Tangent bounds for a 3D quantum dot with 11 electrons (9 up, 2 down) at coupling 1/2

In the 3D continuum and in oscillator units, 11 electrons (9 up, 2 down) have H = Σ (pᵢ² + rᵢ²)/2 + Σ 1/(2rᵢⱼ), with 55 pairs. Bound the lowest energy E.

Final and intermediate bounds are rounded outwards (lower ones down, upper ones up), with their coefficients rounded in the safe direction. Gaps come from the printed bounds.

1. No repulsion. The shells hold 1, 3, 5 up and 1, 1 down, with 14 quanta in all, so E ≥ 14 + 33/2 = 30.5.

2. One tangent. 1/r is convex in r², so 1/r ≥ 3/(2d) − r²/(2d³) for any d > 0, which leaves a solvable oscillator. The sum of rᵢⱼ² is the particle number times the sum of squared distances from the centre of mass, so only the relative modes soften, to a frequency Ω. Here Ω² = 1 − 5.5/d³ and the constant is 41.25/d. Filling shells, the relative modes give at least 29Ω. At and near the optimized d:
d = 2.4: Ω = √(1 − 5.5/2.4³) ≥ 0.7759 and E ≥ 3/2 + 29·0.7759 + 41.25/2.4 ≥ 41.188
d = 2.63: Ω = √(1 − 5.5/2.63³) ≥ 0.8352 and E ≥ 3/2 + 29·0.8352 + 41.25/2.63 ≥ 41.405
d = 3.3: Ω = √(1 − 5.5/3.3³) ≥ 0.9203 and E ≥ 3/2 + 29·0.9203 + 41.25/3.3 ≥ 40.688

3. A tangent for each kind of pair. Take d = 2.45 for the 18 ↑↓ pairs, 2.7 for the 36 ↑↑ pairs and 2.5 for the one ↓↓ pair.
The ↑ and ↓ clouds oscillate against each other at √(1 − 5.5/2.45³) ≥ 0.7912.
Within ↑ there are at least 25 quanta with zero-point motion, at √(1 − 4.5/2.7³ − 1/2.45³) ≥ 0.8386.
Within ↓ there are at least 5/2 quanta with zero-point motion, at √(1 − 1/2.5³ − 4.5/2.45³) ≥ 0.7937.
E ≥ 3/2 + (3/2)·0.7912 + 25·0.8386 + (5/2)·0.7937 + 13.5/2.45 + 27/2.7 + 0.75/2.5 ≥ 41.446.

4. Onsager's smearing. Smear each electron over a ball of radius 0.45R, which can only lower the repulsion, and add an opposite ball of charge 11 and radius R at their centre of mass. The field's energy is positive, a ball's own is 0.6Q²/radius, and the big one's potential at a distance s is at least 11(3R² − s²)/(2R³). So Σ 1/rᵢⱼ ≥ C/R − Σ rᵢⱼ²/(2R³), with C = 1.5·11² − 0.3·11²·0.45² − 0.6·11² − 0.6·11/0.45 ≥ 86.88, where step 2 had 82.5.
R = 2.6: Ω = √(1 − 5.5/2.6³) ≥ 0.8288 and E ≥ 3/2 + 29·0.8288 + 43.44/2.6 ≥ 42.242

5. A determinant. Fill the unit oscillator's orbitals, labelled by Cartesian quanta: (0,0,0) (1,0,0) (0,1,0) (0,0,1) (2,0,0) (1,1,0) (1,0,1) (0,1,1) (0,0,2) for spin up; (0,0,0) (0,1,0) for spin down. The pair distribution follows from the form factors ⟨a|e^(ik·r)|b⟩, quoted without e^(−x/2), where x = k²/2. Each mode contributes the Laguerre polynomial Lₙ(y) on the diagonal, and the squared modulus (m!/n!)y^(n−m)[Lₘ^(n−m)(y)]² between m < n quanta, with y half the square of that component of k.
Averaged over directions, the square of the diagonal form factors' sum is 121 − 308x/3 + 92x²/3 − 80x³/21 + 8x⁴/45.
Exchange removes the sum of all squared moduli, 9 + 61x²/15 − 24x³/35 + 8x⁴/45 (spin up) and 2 + x²/5 (spin down).
Halving the rest, Σ⟨e^(ik·rᵢⱼ)⟩ = (55 − 154x/3 + 13.2x² − 164x³/105)e^(−x). By Fourier transformation, xʲe^(−x) adds to ⟨rˢ⟩ the Gaussian's value times (−s/2)(1 − s/2)…(j − 1 − s/2).
In Σ⟨1/rᵢⱼ⟩ the powers of x count as 1, 1/2, 3/4, 15/8 times √(2/π), which gives (55 − 77/3 + 9.9 − 41/14)·√(2/π) ≤ 28.968.
No particle can lose a quantum, so the centre of mass is in its ground state, and the relative motion has the oscillator energy 14 + 15 = 29, half of it kinetic.

6. The upper bound. Stretching only the relative coordinates by t gives ⟨H⟩ ≤ 3/2 + 29/(2t²) + 29t²/2 + 14.484/t. At t = 1.12, E ≤ 44.181.

Result: 42.242 ≤ E ≤ 44.181. Relative to the trial energy's rise above step 1, 13.681, the gaps are 20.3% (one tangent), 20.0% (tangents by spin) and 14.2% (Onsager). The trial state's pairs have an rms distance of 1.12·√(11·29/55) ≈ 2.70 and a mean 1/r of 0.470, where step 2's tangent at d = 2.63 credits them with 0.370.

The smearing and the same determinant at other couplings, with gaps relative to the upper bound's rise above 61/2:
Coupling 0.1: 32.9422 ≤ 3/2 + 29·√(1 − 1.1/2.4³) + 8.688/2.4 ≤ E ≤ 3/2 + (29/2)(1.025² + 1/1.025²) + 2.8968/1.025 ≤ 33.3616, a gap of 14.7%
Coupling 0.3: 37.681 ≤ 3/2 + 29·√(1 − 3.3/2.5³) + 26.064/2.5 ≤ E ≤ 3/2 + (29/2)(1.07² + 1/1.07²) + 8.6904/1.07 ≤ 38.888, a gap of 14.4%
Coupling 0.75: 47.735 ≤ 3/2 + 29·√(1 − 8.25/2.7³) + 65.16/2.7 ≤ E ≤ 3/2 + (29/2)(1.17² + 1/1.17²) + 21.726/1.17 ≤ 50.511, a gap of 13.9%
Coupling 1.25: 58.101 ≤ 3/2 + 29·√(1 − 13.75/2.9³) + 108.6/2.9 ≤ E ≤ 3/2 + (29/2)(1.27² + 1/1.27²) + 36.21/1.27 ≤ 62.389, a gap of 13.4%
Coupling 2.5: 81.36 ≤ 3/2 + 29·√(1 − 27.5/3.3³) + 217.2/3.3 ≤ E ≤ 3/2 + (29/2)(1.47² + 1/1.47²) + 72.42/1.47 ≤ 88.81, a gap of 12.8%